Choosing moments to bound the energy of a seven-site cluster with 12 bonds in the Hubbard model

The seven sites have one orbital each, and the 12 bonds are 1–2–3–4–5–6, 1–6, 1–7, 2–6, 3–6, 3–7, 4–7 and 5–7. The Hamiltonian is H = −t Σ hᵢⱼ + Σ εᵢnᵢ + U Σ nᵢ↑nᵢ↓, where hᵢⱼ = Σσ (c†ᵢσ cⱼσ + h.c.) hops along a bond. Here t = 1 and U = 12, so energies are in units of t. The site energy εᵢ is 1 on sites 6 and 7, and 0 elsewhere.

E₀ is the lowest energy of this finite lattice model with six electrons. Which of eight families of constraints raise a lower bound on it most cheaply?

Bounds are rounded outwards (lower ones down, upper ones up). Unless stated otherwise, gaps and percentages come from the printed numbers.

The one-electron levels are −3.176, −1.247, −0.159, 0.445, 1.305, 1.802 and 3.030, so six free electrons close a shell below a gap of 0.604, at a total of −9.16. With the interaction, the best determinant found, with Sᶻ = 1, gives E₀ ≤ −2.1500, and a Lanczos vector of spin 1 over 1225 determinants gives E₀ ≤ −3.1263. Their difference, 0.9763, serves as the correlation energy.

A ground state makes the matrix ⟨A†B⟩ positive semidefinite for A, B in any list of operators, and has ⟨A†(Σnᵢ − 6)⟩ = 0, so the least ⟨H⟩ under these conditions is a lower bound. The first list has 1, cᵢσ, nᵢ, nᵢ↑nᵢ↓, cᵢ↑cᵢ↓, the spins Sᵢ and their adjoints. Averaging over spin rotations and the symmetry (1↔5, 2↔4, 6↔7) leaves 89 unknown moments, and the bound is −9.0332. No state has the optimal moments found. They make site 3 empty, single and double with probabilities p₀ = 0.000, p₁ = 1.000 and p₂ = 0.000, for which Cauchy–Schwarz limits √(⟨h₂₃⟩² + ⟨h₃₄⟩² + ⟨h₃₆⟩² + ⟨h₃₇⟩²) to √(8p₁)(√p₀ + √p₂) = 0.00, yet they have √(1.278² + 1.278² + 0.302² + 0.302²) = 1.86.

At site 1 the equations of motion are
  [c₁↑, H] = −c₂↑ − c₆↑ − c₇↑ + 12n₁↓c₁↑,
  [n₁↓c₁↑, H] = 12n₁↓c₁↑ − (n₁↓c₂↑ − S⁻₁c₂↓ + c†₂↓c₁↑c₁↓) − (n₁↓c₆↑ − S⁻₁c₆↓ + c†₆↓c₁↑c₁↓) − (n₁↓c₇↑ − S⁻₁c₇↓ + c†₇↓c₁↑c₁↓).
They suggest some of these eight candidates, each taken together with adjoints, spin-rotated images and i ↔ j:
- Hubbard operators: nᵢ↓cᵢ↑ on the 7 sites
- bond hops: c†ᵢσ cⱼσ′ on the 12 bonds
- spin-dressed electrons: Sᶻᵢcⱼ↑ + S⁻ᵢcⱼ↓ on the 12 bonds
- pair-dressed holes: c†ⱼ↓cᵢ↑cᵢ↓ on the 12 bonds
- electron triples: cᵢ↑cᵢ↓cⱼ↑ on the 12 bonds
- distant spin dressings: Sᶻᵢcₖ↑ + S⁻ᵢcₖ↓ on the 9 pairs i, k two bonds apart
- three-site density matrices: ρ ⪰ 0 on the 22 connected triples
- stationarity conditions: ⟨[H, A†B]⟩ = 0, true of any eigenstate, for A and B of the form cᵢ↑ or nᵢ↓cᵢ↑

Each round tries every candidate left. The table gives the share of the remaining gap that it closes, and in brackets the moments that it adds. Of those that close at least 2% and a third of the round's largest share, the best per added moment is kept. A row ends when its family is kept. We stop after six rounds. Figures for sets whose bounds aren't printed use unrounded values.

candidate | round 1 | round 2 | round 3 | round 4 | round 5 | round 6
Hubbard operators | 77% (33)
bond hops | 57% (210) | 4% (198) | 5% (168) | 1% (128) | 1% (78) | 1% (78)
spin-dressed electrons | 0% (202) | 61% (232) | 56% (328)
pair-dressed holes | 39% (182) | 3% (230) | 4% (344) | 10% (424) | 7% (292) | 7% (292)
electron triples | 0% (190) | 0% (178) | 1% (178) | 1% (162) | 1% (76) | 0.4% (76)
distant spin dressings | 0% (128) | 42% (155)
three-site density matrices | 71% (797) | 49% (764) | 29% (728) | 29% (596)
stationarity conditions | 0% (39) | 1% (30) | 2% (30) | 0.2% (30) | 3% (11)

round | added | moments | largest block | seconds for the kept set | E₀ ≥ | gap/correlation energy
1 | Hubbard operators | 122 | 8 | 0.03 | −4.5144 | 142%
2 | distant spin dressings | 277 | 17 | 0.07 | −3.9344 | 83%
3 | spin-dressed electrons | 605 | 29 | 0.2 | −3.4812 | 36%
4 | three-site density matrices | 1201 | 29 | 1.0 | −3.3782 | 26%
5 | stationarity conditions | 1212 | 29 | 1.3 | −3.3712 | 25%
6 | pair-dressed holes | 1504 | 41 | 2.1 | −3.3551 | 23%

The spin-dressed electrons work together with the Hubbard operators: they raise the bound by under 0.001 in round 1, but by 0.844 in round 2. Once the Hubbard operators are in, the gain from three-site density matrices falls from 4.175 to 0.675. Leaving one family out of the final set multiplies its gap by 3.7 (Hubbard operators), 1.35 (distant spin dressings), 2.1 (spin-dressed electrons), 1.36 (three-site density matrices), 1.02 (stationarity conditions) and 1.07 (pair-dressed holes).

Here are some uncertified moments of the optima found, beside the symmetry-averaged trial state's. Spin correlations are left out where the energy needn't fix them yet.

moment | round 1 | round 2 | round 6 | trial state
⟨n₁⟩ | 0.885 | 0.904 | 0.897 | 0.912
⟨n₂⟩ | 0.915 | 0.890 | 0.898 | 0.892
⟨n₃⟩ | 0.894 | 0.914 | 0.883 | 0.866
⟨n₆⟩ | 0.753 | 0.749 | 0.763 | 0.763
⟨n₁↑n₁↓⟩ | 0.012 | 0.014 | 0.015 | 0.014
⟨n₂↑n₂↓⟩ | 0.023 | 0.023 | 0.021 | 0.021
⟨n₃↑n₃↓⟩ | 0.019 | 0.023 | 0.022 | 0.022
⟨n₆↑n₆↓⟩ | 0.014 | 0.015 | 0.014 | 0.014
⟨h₁₂⟩ | 0.626 | 0.532 | 0.462 | 0.464
⟨h₁₆⟩ | 0.542 | 0.492 | 0.512 | 0.376
⟨h₁₇⟩ | 0.695 | 0.600 | 0.479 | 0.411
⟨h₂₃⟩ | 0.537 | 0.622 | 0.560 | 0.506
⟨h₂₆⟩ | 0.724 | 0.822 | 0.731 | 0.806
⟨S₁·S₂⟩ | – | – | −0.196 | −0.207
⟨S₁·S₆⟩ | – | – | −0.110 | 0.038
⟨S₁·S₇⟩ | – | – | −0.032 | 0.011
⟨S₂·S₃⟩ | – | – | −0.263 | −0.187

The mean occupations per one-electron orbital, each rounded on its own, are:

level | round 1 | round 2 | round 6 | trial state
−3.176 | 1.774 | 1.637 | 1.595 | 1.565
−1.247 | 1.427 | 1.495 | 1.392 | 1.384
−0.159 | 1.027 | 1.102 | 1.129 | 0.986
0.445 | 0.923 | 0.966 | 0.873 | 1.040
1.305 | 0.626 | 0.404 | 0.506 | 0.442
1.802 | 0.216 | 0.285 | 0.349 | 0.427
3.030 | 0.007 | 0.111 | 0.155 | 0.156

With the multipliers checked in interval arithmetic, the families kept give −3.3551 ≤ E₀ ≤ −3.1263. For other values of U, here is the bracket with the first list and Hubbard operators, and the share of it that one more family closes.

U | −8 | −2 | 1 | 2 | 4 | 8 | 16
E₀ ≤ | −26.844 | −12.520 | −7.828 | −6.726 | −5.239 | −3.800 | −2.753
E₀ ≥ | −27.488 | −12.825 | −7.995 | −7.231 | −6.235 | −5.127 | −4.129
bond hops | 2% | 4% | 16% | 10% | 8% | 7% | 3%
spin-dressed electrons | 17% | 36% | 71% | 66% | 62% | 61% | 61%
pair-dressed holes | 19% | 20% | 16% | 9% | 6% | 4% | 3%
electron triples | 0% | 0% | 0% | 0% | 0% | 0% | 0%
distant spin dressings | 8% | 27% | 47% | 37% | 34% | 39% | 43%
three-site density matrices | 45% | 35% | 38% | 38% | 37% | 43% | 53%
stationarity conditions | 4% | 1% | 1% | 1% | 2% | 1% | 0.4%